Replacing the long-range repulsion in isoxazole by a short-range lower bound

The molecule is C₃H₃NO, with the SMILES c1cnoc1. Its five heavy atoms, numbered in that order, have one π orbital each, and the five bonds are 1–2–3–4–5 and 1–5. The Hamiltonian is H = −t Σ hᵢⱼ + Σ εᵢnᵢ + U Σ nᵢ↑nᵢ↓ + Σ Vᵢⱼ(nᵢ − zᵢ)(nⱼ − zⱼ), where hᵢⱼ = Σσ (c†ᵢσ cⱼσ + h.c.) hops along a bond. Here t = 2.4 eV and U = 11.26 eV. The site energy εᵢ is −2 eV on nitrogen 3, −12 eV on oxygen 4, and 0 elsewhere. The core charge zᵢ is 2 on atom 4, and 1 elsewhere. The geometry is idealized as flat, with bonds of 1.4 Å and regular rings. The last sum has each pair of atoms once. At r Å apart, Vᵢⱼ is Ohno's form U/√(1 + (Ur/14.4)²) rounded to 0.01 eV, which at the shortest distances gives 7.59 eV at 1.40 Å and 5.54 eV at 2.265 Å.

E₀ is the lowest energy of this finite Pariser–Parr–Pople model with six π electrons. How much of the repulsion can a short-range model keep, while staying below it as an operator?

Bounds are rounded outwards (lower ones down, upper ones up), and the uniform repulsion W is rounded down. Errors come from the printed numbers, and those marked ≤ are rounded up.

Up to one-body terms the repulsion is ½Σᵢⱼ Vᵢⱼnᵢnⱼ, with Vᵢᵢ = U. Its rows are:
atom 1: 11.26, 7.59, 5.54, 5.54, 7.59
atom 2: 7.59, 11.26, 7.59, 5.54, 5.54
atom 3: 5.54, 7.59, 11.26, 7.59, 5.54
atom 4: 5.54, 5.54, 7.59, 11.26, 7.59
atom 5: 7.59, 5.54, 5.54, 7.59, 11.26

Put xᵢ = nᵢ − ρᵢ, with ρ = (1.09, 0.93, 1.33, 1.59, 1.06) rounded from the density of H's numerical ground state, so that Σxᵢ = 0; all eigenvalues below are on such neutral vectors. If V − W is positive semidefinite on them, dropping ½x·(V − W)x can only lower the energy. This is Onsager's argument, and it leaves the repulsion W and a one-body potential. The simpler model's ground state, tried in the full H, also gives an upper bound. A uniform on-site W can be as large as V's least eigenvalue, 2.403 eV. With W = 2.4 eV, the dropped term's mean in H's numerical ground state is spread over V's eigenvectors as follows.

eigenvalue v | ⟨x²⟩ along it | ½(v − 2.4)⟨x²⟩
2.403 (2 modes together) | 1.3217 | 0.002
6.987 (2 modes together) | 0.5503 | 1.262

A small semidefinite program then chooses a W that is positive semidefinite on neutral vectors and makes that mean nearly least, and V − W ⪰ 0 is checked exactly after rounding. An on-site W tuned in the same way gave about the same mean as the uniform one, and is left out. The table has each entry where W isn't 0.

atom or pair | V | W up to one bond
1 | 11.26 | 5.72
2 | 11.26 | 5.72
3 | 11.26 | 5.72
4 | 11.26 | 5.72
5 | 11.26 | 5.72
1–2 | 7.59 | 2.05
1–5 | 7.59 | 2.05
2–3 | 7.59 | 2.05
3–4 | 7.59 | 2.05
4–5 | 7.59 | 2.05

Each interacting model's energy is certified by Cholesky factorization in every spin sector, in about 0.04 s. The best determinant found gives −24.8764 eV, which is 0.5167 eV above the last row's upper bound. Errors are measured from that bound, as shares of this correlation energy.

W | largest eigenvalue of V − W | dropped term's mean in H's state | Σ⟨nᵢ↑nᵢ↓⟩ in the simpler model | E₀ ≥ | E₀ ≤ | lower bound's error
none (Hartree) | 6.99 | 3.510 | 1.83 | −29.4282 | −24.7574 | 781%
uniform on-site | 4.59 | 1.264 | 1.72 | −26.8156 | −25.2008 | 275%
up to one bond | 0.00 | 0.000 | 1.67 | −25.3932 | −25.3931 | ≤0.02%
all of V | 0.00 | 0.000 | 1.67 | −25.3932 | −25.3931 | –

Cutting V off in the fluctuations x, while keeping the one-body potential, isn't safe. Taking U alone or U and the bonds' Vᵢⱼ as W leaves least eigenvalues of −8.86 and −8.96 eV in V − W, and gives energies of about −20.073 and −25.960 eV, the first of which is above E₀.